Glauber dynamics of the Ising antiferromagnet in a field on the cubic lattice

Every site of the cubic lattice (each site has 6 neighbours) has a spin + or −. A configuration's weight has a factor 2/3 per bond with equal spins and 2 per +. At rate 1 each site is redrawn given the rest. Bound the generator's least nonzero decay rate Δ, for all large periodic systems whose sides are multiples of 6 cells.

All bounds and ranges are rounded outwards (lower limits down, upper ones up).

Dobrushin's bound. A one-site difference between two coupled copies heals at rate 1. It spreads to a neighbour no faster than its influence, the total variation by which it changes that neighbour's law. So Δ ≥ 1 − Σ influence. Throughout, outside neighbours are treated as independent, even if shared or adjacent, which only adds cases. A site's law, as one neighbour (the partner) changes, with one row for each value of its odds:
other neighbours | odds +:− without the partner | P(+) if the partner is +, − | influence (decimals rounded up)
+++++ | 64:243 | 128/857, 32/113 | 0.1339
++++− | 16:27 | 32/113, 8/17 | 360/1921
+++−− | 4:3 | 8/17, 2/3 | 10/51
++−−− | 3:1 | 2/3, 9/11 | 5/33
+−−−− | 27:4 | 9/11, 81/89 | 90/979
−−−−− | 243:16 | 81/89, 729/761 | 0.0479
Here 1 − (6·10/51) is −3/17, so it fails.

Pairs. Minus the generator is a sum H of projectors hₓ = 1 − (conditional average over site x), which commute unless adjacent, so H² ≥ H + Σ{h,h′} over bonds. Also {h,h′} ≥ −c(h + h′), with c the two sites' maximal correlation given the rest. The largest distinct values:
their odds without each other | joint weights | c²
4:3, 4:3 | [[16,18], [18,9]] | 180²/(34·27·34·27) = 100/2601
So the largest c equals the largest influence, and this gains nothing on Dobrushin.

Clusters. A semidefinite program shares the products in H² among the bonds and the connected sets of k sites, so that each set's Σb{h,h′} + Σah is ≥ 0 for every boundary. Then Δ ≥ 1 − Σa, summed over the sets that contain a site.
k | shapes | boundary cases | Δ ≥ (each a constant) | Δ ≥ (each a depends on the neighbours) | unknowns in the latter | seconds
2 | 1 | 21 | fails (≈ −0.18) | fails (≈ −0.071) | 12 | 0.03
3 | 1 | 126 | fails (≈ −0.16) | fails (≈ −0.043) | 41 | 0.2
4 | 3 | 830 | fails (≈ −0.14) | fails (≈ −0.032) | 95 | 7

Upper bound. Δ ≤ ⟨H²⟩/⟨H⟩ for any test function. Take Σεₓuₓ, with u = 1, −1 on +, − and ε alternating in sign. With dₓ = hₓuₓ, the ratio is 1 + 2Σ_bonds Re(ε*ε′)⟨dd′⟩/Σ_sites |ε|²⟨d²⟩. Each average lies between its extremes over all boundary conditions of a surrounding patch:
patch | ⟨d²⟩ | ⟨dd′⟩ | Δ ≤
12 sites (0.03 s) | 0.379 to 0.889 | 0.056 to 0.162 | 0.623
14 sites (0.04 s) | 0.388 to 0.877 | 0.058 to 0.161 | 0.604
20 sites (1 s) | 0.414 to 0.834 | 0.063 to 0.153 | 0.547
Per cell, the last is 1 + (−6·0.063)/(0.834). So Δ ≤ 0.547, and none of these lower bounds is positive.